Handy–Bessis bounds for the asymmetric double well 2x⁸ − x⁷ − 4x⁶

A particle on the whole line has H = p² + V, with V = 2x⁸ − x⁷ − 4x⁶ and ħ = 2m = 1. V has a local minimum of −11.6 at x ≈ 1.46; a local minimum of −1.01 at x ≈ −1.03; a local maximum of 0 at x = 0. Bound the lowest level, E₀.

Bounds, including derived ones, are rounded outwards (lower ones down, upper ones up). Widths come from the printed numbers.

The lowest state has no node, so μₜ = ∫xᵗψ dx are the moments of a positive measure. For a test function h, (H − E)h = R with
  R = −h″ + (2x⁸ − x⁷ − 4x⁶ − E)h.
At E = E₀, ∫Rψ dx = 0. Taking h = xᵗ gives
  2μₜ₊₈ − μₜ₊₇ − 4μₜ₊₆ − Eμₜ − t(t − 1)μₜ₋₂ = 0
With μ₀ = 1, in terms of E, μ₁, μ₂, μ₃, μ₆ and μ₇,
  μ₈ = 0.5E + 2μ₆ + 0.5μ₇
  μ₉ = 0.25E + 0.5Eμ₁ + μ₆ + 2.25μ₇
  μ₁₀ = 1 + 1.125E + 0.25Eμ₁ + 0.5Eμ₂ + 4.5μ₆ + 2.125μ₇
  μ₁₁ = (8 + 17E + 48μ₁ + 18Eμ₁ + 4Eμ₂ + 8Eμ₃ + 68μ₆ + 89μ₇)/16

Their Hankel matrix must be positive. For instance,
  μ₆μ₈ − μ₇² = 0.5Eμ₆ + 2μ₆² + 0.5μ₆μ₇ − μ₇² ≥ 0
  μ₈μ₁₀ − μ₉² = 0.5E + 0.5E² − 0.125E²μ₁ + 0.25E²μ₂ + 2μ₆ + 4Eμ₆ + 0.5μ₇ + 0.5Eμ₇ − 0.25E²μ₁² − 0.5Eμ₁μ₆ − 2.125Eμ₁μ₇ + Eμ₂μ₆ + 0.25Eμ₂μ₇ + 8μ₆² + 2μ₆μ₇ − 4μ₇² ≥ 0
Where that fails, some h has R > 0, which the integral above forbids at E₀. At E = −7,
  h = x⁶ − 10x⁴ + 45x² − 54.5x + 25.75
  h″ = 30x⁴ − 120x² + 90
  R = 2x¹⁴ − x¹³ − 24x¹² + 10x¹¹ + 130x¹⁰ − 154x⁹ − 74x⁸ + 192.25x⁷ − 96x⁶ − 100x⁴ + 435x² − 381.5x + 90.25
R is positive, with minimum 0.30 at x ≈ 1.45. As h > 0 too, the local energy E + R/h exceeds E, and E₀ > −7 (Barta).
At E = 3,
  h = x⁶ − 20x⁴ + 140x² − 20x − 220
  h″ = 30x⁴ − 240x² + 280
  R = 2x¹⁴ − x¹³ − 44x¹² + 20x¹¹ + 360x¹⁰ − 180x⁹ − 980x⁸ + 300x⁷ + 877x⁶ + 30x⁴ − 180x² + 60x + 380
R is positive, with minimum 37 at x ≈ −1.30. Here h changes sign at x ≈ −1.34 and 1.65. Kept only where h < 0, so that hR < 0, the test function is a trial state of energy below E, so E₀ < 3.
The table has the best bounds found as more moments are used, each with an exactly checked h. Diagonalization guides the search for E. The interval's width is relative to the first excitation energy, E₁ − E₀ ≈ 4.02.

moments up to | matrix size | E₀ | width | seconds
x⁸ | 5 | ≥ −11.7 | — | 0.03
x¹⁰ | 6 | ≥ −11.7 | — | 0.03
x¹² | 7 | ≥ −8.5 | — | 0.04
x¹⁴ | 8 | [−6.0, 1.1] | 1.8 | 0.05
x¹⁶ | 9 | [−4.6, 0.9] | 1.4 | 0.06
x²⁰ | 11 | [−3.8, −1.7] | 0.52 | 0.1
x²⁴ | 13 | [−2.81, −2.16] | 0.16 | 0.1
x²⁸ | 15 | [−2.67, −2.51] | 0.040 | 0.2
x³² | 17 | [−2.596, −2.557] | 0.0097 | 0.3
x⁴⁰ | 21 | [−2.5789, −2.5770] | 4.7×10⁻⁴ | 0.6

Any positive factor may multiply both the measure and the test function, which changes the recursion. With moments up to x²⁸, and factors scaled to the diagonalized state's size:

factor | E₀ | width
exp(−0.07x²) | [−2.68, −2.52] | 0.040
exp(−0.2x²) | [−2.69, −2.532] | 0.039
exp(−0.4x²) | [−2.69, −2.531] | 0.040
exp(−0.02x⁴) | [−2.67, −2.534] | 0.034
exp(−0.05x⁴) | [−2.65, −2.551] | 0.025
exp(−0.1x⁴) | [−2.615, −2.554] | 0.015

With the factor exp(−0.1x⁴),
  R = −h″ + 0.8x³h′ + (2x⁸ − x⁷ − 4.16x⁶ + 1.2x² − E)h
  2μₜ₊₈ − μₜ₊₇ − 4.16μₜ₊₆ + 0.4(2t + 3)μₜ₊₂ − Eμₜ − t(t − 1)μₜ₋₂ = 0

moments up to | E₀ with this factor | width | seconds
x⁸ | ≥ −10.7 | — | 0.03
x¹⁰ | [−8.3, 1.1] | 2.3 | 0.05
x¹² | [−8.0, 0.9] | 2.2 | 0.06
x¹⁴ | [−6.2, 0.2] | 1.6 | 0.05
x¹⁶ | [−4.0, 0.2] | 1.0 | 0.06
x²⁰ | [−3.3, −2.0] | 0.32 | 0.1
x²⁴ | [−2.69, −2.40] | 0.072 | 0.2
x²⁸ | [−2.615, −2.554] | 0.015 | 0.2
x³² | [−2.5822, −2.570] | 0.0030 | 0.3
x⁴⁰ | [−2.57791, −2.57747] | 1.1×10⁻⁴ | 0.5

E₀ is concave in the coefficient of x⁷ in V, with slope ⟨x⁷⟩. The same method gives E₀ ≥ −2.65826 at −1.01 and E₀ ≥ −2.49916 at −0.99. The chords to E₀ ≤ −2.57747 at −1 put ⟨x⁷⟩ in [7.83, 8.08], and diagonalization gives 7.95.

Let E* be the lowest level for V = 2x⁸ − x⁷ − 2x⁶. With test functions exp(−0.1x⁴) h,
  R = −h″ + 0.8x³h′ + (2x⁸ − x⁷ − 2.16x⁶ + 1.2x² − E)h
  2μₜ₊₈ − μₜ₊₇ − 2.16μₜ₊₆ + 0.4(2t + 3)μₜ₊₂ − Eμₜ − t(t − 1)μₜ₋₂ = 0
  μ₈ = 0.5E − 0.6μ₂ + 1.08μ₆ + 0.5μ₇
  μ₉ = 0.25E + 0.5Eμ₁ − 0.3μ₂ − μ₃ + 0.54μ₆ + 1.33μ₇
  μ₁₀ = (5000 + 3325E + 1250Eμ₁ − 3990μ₂ + 2500Eμ₂ − 2500μ₃ − 7000μ₄ + 7182μ₆ + 6025μ₇)/5000
At E = −0.5,
  h = 1
  h′ = 0
  h″ = 0
  R = 2x⁸ − x⁷ − 2.16x⁶ + 1.2x² + 0.5
R is positive, with minimum 0.46 at x ≈ 1.08. Also h > 0, so E* > −0.5.
At E = 2.6,
  h = x² − 0.4x − 2
  h′ = 2x − 0.4
  h″ = 2
  R = 2x¹⁰ − 1.8x⁹ − 5.76x⁸ + 2.864x⁷ + 4.32x⁶ + 2.8x⁴ − 0.8x³ − 5x² + 1.04x + 3.2
R is positive, with minimum 0.22 at x ≈ −1.04. Here h changes sign at x ≈ −1.23 and 1.63, so E* < 2.6.
Moments up to x⁴⁰ put E* in [0.9410132, 0.9410201], and E* − E₀ in [3.518483, 3.518931].